22 electrons with spin and two valleys in a two-dimensional parabolic dot

N = 22 electrons with spin and two valleys have H = Σ½(pᵢ² + rᵢ²) + ΣV(rᵢⱼ) on ℝ², in oscillator units, with V = 10/r for each of 231 pair distances r. E is the ground-state energy.

Bounds are rounded outwards (lower ones down, upper ones up), and the constants in the tangent and Onsager bounds in the safe direction. Gaps come from the printed numbers.

Filling shells gives 4 × 1 + 8 × 2 + 10 × 3 = 50 for V = 0, of which 49 is internal. Keeping fractions x of the internal kinetic energy and y of the trap leaves 49√(xy).

Tangent: convexity in r² gives 1/r ≥ 3/(2 × 6.05) − r²/(2 × 6.05³). Over 231 pairs that uses 22 × 10/6.05³ ≤ 0.99348 of the trap, so E ≥ 1 + 49√0.00652 + 3465/6.05, at least 577.68.

Pairs: give them 0.9 of the kinetic energy and 0.99 of the trap, as 1.8p²/22 + 0.99r²/44 + 10/r each. Its levels are certified to be at least 2.5506 if even and 2.5528 if odd, and the Young diagram [4⁵,2] allows the most even pairs, (231 − 19)/2 = 106. So E ≥ 1 + 49√(0.1 × 0.01) + 106 × 2.5506 + 125 × 2.5528 ≥ 592.01. Giving them everything, as Hall and Post do, yields 593.43, which is better.

Onsager: centre a countercharge 22 on the centre of mass, ρ = 0, with surface density ∝ √(8.05² − ρ²). In the plane its potential is at least 16.5π(1 − ρ²/129.605)/8.05, and its self-energy is 145.2π/8.05. Spreading each electron on a sphere of radius 8.05/√66 costs at most √66/8.05. As field energy is positive, ΣV + 0.993680 × ½Σρᵢ² ≥ 10 × (84.9986 − 22.2024) up to rounding, so E ≥ 1 + 49√0.006320 + 627.9620, at least 632.85.

From above, average the C(12, 10) determinants of least quanta at internal frequency Ω. By relative quanta q, with 1/r in units of √(πΩ/2):
q | pairs | ⟨1/r⟩ | product
0 | 5031/88 | 1 | 57.170
1 | 1985/22 | 1/2 | 45.114
2 | 1791/44 | 1/2 | 20.352
3 | 775/22 | 3/8 | 13.210
4 | 675/88 | 3/8 | 2.876
The sum is 138.722, so the energy is 1 + 24.5(Ω + 1/Ω) + 1738.622√Ω, and Ω = 0.09 gives E ≤ 797.02.

Relative to the shift 797.02 − 50, the gaps are 29% for the tangent, 27% for pairs and 22% for Onsager, so 632.85 ≤ E ≤ 797.02.

For other N:
N | free | tangent point | tangent bound | radius | Onsager | Ω | upper
11 | 18 | 4.85 | 174.31 | 6.45 | 171.37 | 0.11 | 241.85
21 | 47 | 6 | 533.66 | 7.95 | 581.22 | 0.09 | 736.49
23 | 53 | 6.15 | 623.57 | 8.2 | 686.83 | 0.09 | 859.57
44 | 140 | 7.65 | 1874.12 | 10.15 | 2212.31 | 0.08 | 2587.95